Pairing of 23 active neutrons in orbits of a spherical Nilsson potential: quasi-spin bounds

Above a frozen core, the model keeps seven levels (2p3/2, 0i13/2, 1f5/2, 2p1/2, 1g9/2, 0i11/2, 0j15/2) at ε = 0, 0.1, 0.8, 1.5, 4.8, 6.3, 6.6 MeV, with room for 2, 7, 3, 1, 5, 6, 8 time-reversed pairs. Of the 23 neutrons, one in 1f5/2 stays unpaired (seniority 1), and its fixed energy 0.8 is left out. With p_j pairs in level j, and S₊ = Σ S_j₊ creating a pair in any state,
H = 0.2 p₂ + 1.6 p₃ + 3 p₄ + 9.6 p₅ + 12.6 p₆ + 13.2 p₇ − G S₊S₋, G = 0.2 MeV.
Bound the lowest energy E in this sector.

Bounds are rounded outwards (lower ones down, upper ones up), and the terms that go into them to the safe side. Gaps come from the printed numbers, unless stated otherwise.

Blocking leaves Ω = 2, 7, 2, 1, 5, 6, 8 places for 11 pairs. The levels are quasi-spins 1, 7/2, 1, 1/2, 5/2, 3, 4, with S_j₊S_j₋ = p_j(Ω_j − p_j + 1). The Fermi sea p = (2, 7, 2, 0, 0, 0, 0) gives E ≤ 4.6 − 0.2·(2·1 + 7·1 + 2·1) = 2.4. The total quasi-spin is ≤ 31/2, so its Casimir gives S₊S₋ ≤ 11·21 = 231 and E ≥ 4.6 − 0.2·231 = −41.6. The state φ that attains 231 fills each level to 11/31, and has energy (11/31)·236.8 − 46.2 ≤ 37.83.

Schur complement. The state φ draws 11 of 31 places without replacement, so its energy variance is (11·20/30)·[2821.68/31 − (236.8/31)²] ≤ 239.596. Orthogonal to φ the quasi-spin is ≤ 29/2, so S₊S₋ ≤ 10·20 and H ≥ 4.6 − 0.2·200 = −35.4. With φ's energy rounded down, the lower root of (37.825 − E)(−35.4 − E) = 239.596 gives E ≥ −38.54.

Pair vibrations (RPA). Close the lowest four levels, with twelve pairs and energy 7.6. Let b = S_j₋/√Ω_j above and S_j₊/√Ω_j below. Then b†b is at most the number of excitations and [b, b†] ≤ 1, so Bogoliubov's sum of squares for true bosons, if stable, still bounds H from below. Give the bosons the coupling 0.17, and bound the other 0.03 of G by the Casimir. The modes solve
2/z + 7/(z − 0.2) + 2/(z − 1.6) + 1/(z − 3) + 5/(9.6 − z) + 6/(12.6 − z) + 8/(13.2 − z) = 1/0.17.
At z = 4.8 the left side is at most 0.41667 + 1.52174 + 0.62500 + 0.55556 + 1.04167 + 0.76924 + 0.95239 < 1/0.17, so this chemical potential is stable, and the roots below that are ≤ 0.041, 1.152, 2.529 and 4.8. Their shifts from the closed levels give the zero-point energy, and the missing pair counts at the chemical potential, so E ≥ 7.6 − 4.8 − (0.041 − 0) − (1.152 − 0.2) − (2.529 − 1.6) − (4.8 − 3) − 0.03·231 ≥ −7.86.

Barta. No off-diagonal element of H is positive, so E is at least the least local energy Hψ/ψ of any ψ > 0. With the amplitude Π x_j^p_j on each placement of the 11 pairs, Hψ/ψ = Σ 2ε_j p_j − G[11 + (Σ p_j/x_j)(Σ (Ω_j − p_j) x_j)]. For x = 1, 1, 0.697, 0.435, 0.237, 0.191, 0.184, the five lowest of the 2,997 fillings p and the highest are
(0, 0, 0, 0, 0, 6, 5): 141.6 − 0.2·(11 + 58.588·12.566) ≥ −7.85
(0, 0, 0, 0, 0, 5, 6): 142.2 − 0.2·(11 + 58.787·12.573) ≥ −7.83
(0, 0, 0, 0, 0, 4, 7): 142.8 − 0.2·(11 + 58.986·12.58) ≥ −7.81
(0, 0, 0, 0, 0, 3, 8): 143.4 − 0.2·(11 + 59.186·12.587) ≥ −7.80
(0, 0, 0, 0, 5, 6, 0): 123.6 − 0.2·(11 + 52.511·12.301) ≥ −7.79
(0, 5, 0, 0, 0, 0, 6): 80.2 − 0.2·(11 + 37.609·8.528) ≥ 13.85
So E ≥ −7.85.

Two-level pieces. Write H as a sum of six pieces, each with one step of the spectrum and a share of G, so that E is at least the sum of their minima. With q pairs above level k, a piece is tridiagonal in q, for two quasi-spins that Perron–Frobenius makes maximal.
k | piece | quasi-spins | q | lowest ≥
1 | 0.2 q − 0.0002 S₊S₋ | 1, 29/2 | 9 to 11 | 1.761
2 | 1.4 q − 0.0222 S₊S₋ | 9/2, 11 | 2 to 11 | 1.346
3 | 1.4 q − 0.0298 S₊S₋ | 11/2, 10 | 0 to 11 | −0.851
4 | 6.6 q − 0.132 S₊S₋ | 6, 19/2 | 0 to 11 | −5.594
5 | 3 q − 0.0156 S₊S₋ | 17/2, 7 | 0 to 11 | −1.297
6 | 0.6 q − 0.0002 S₊S₋ | 23/2, 4 | 0 to 8 | −0.029
Piece 1 has diagonal (1.7618, 1.9596, 2.1582) and off-diagonal −0.0002·(20, √418). Shifted by −1.761, its pivots are 0.000800, 0.179, 0.40 > 0.
Summing all six, E ≥ −4.67.

The projected BCS state (S₁₊ + 0.96 S₂₊ + 0.72 S₃₊ + 0.46 S₄₊ + 0.094 S₅₊ + 0.066 S₆₊ + 0.063 S₇₊)¹¹|blocked⟩/11! has a squared norm of about 1.18, the t¹¹ coefficient of (1 + t)² (1 + 0.9216 t)⁷ (1 + 0.5184 t)² (1 + 0.2116 t) (1 + 0.008836 t)⁵ (1 + 0.004356 t)⁶ (1 + 0.003969 t)⁸. It has ⟨p⟩ ≈ 1.81, 6.29, 1.65, 0.637, 0.263, 0.158, 0.192 and, from unrounded values, Σ 2ε_j⟨p_j⟩ ≤ 12.8657 and ⟨S₊S₋⟩ ≥ 68.5366, so E ≤ 12.8657 − 0.2·68.5366 ≤ −0.841. Barta's least and greatest local energies Hψ/ψ for a converged ψ > 0 (2,997 components, 0.1 s) give −0.981 ≤ E ≤ −0.980, with ⟨p⟩ ≈ 1.82, 6.31, 1.65, 0.608, 0.264, 0.163, 0.195. That upper bound is a gain of 3.38 MeV on the sea, of which this projected state misses 4.1%.

The column G = 0.2 gives the gap from each lower bound above to −0.980, as a share of that gain. The other two use their own gains, and retuned, unrounded bounds.
method | G = 0.05 | G = 0.2 | G = 0.8 | time
Casimir | 15541% | 1202% | 65% | <1 ms
Schur | 17552% | 1111% | 46% | <1 ms
bosons | 3.5% | 204% | 34% | 0.2 s
Barta | 738% | 203% | 4.7% | 70 ms
two-level pieces | 629% | 109% | 2.0% | 0.3 s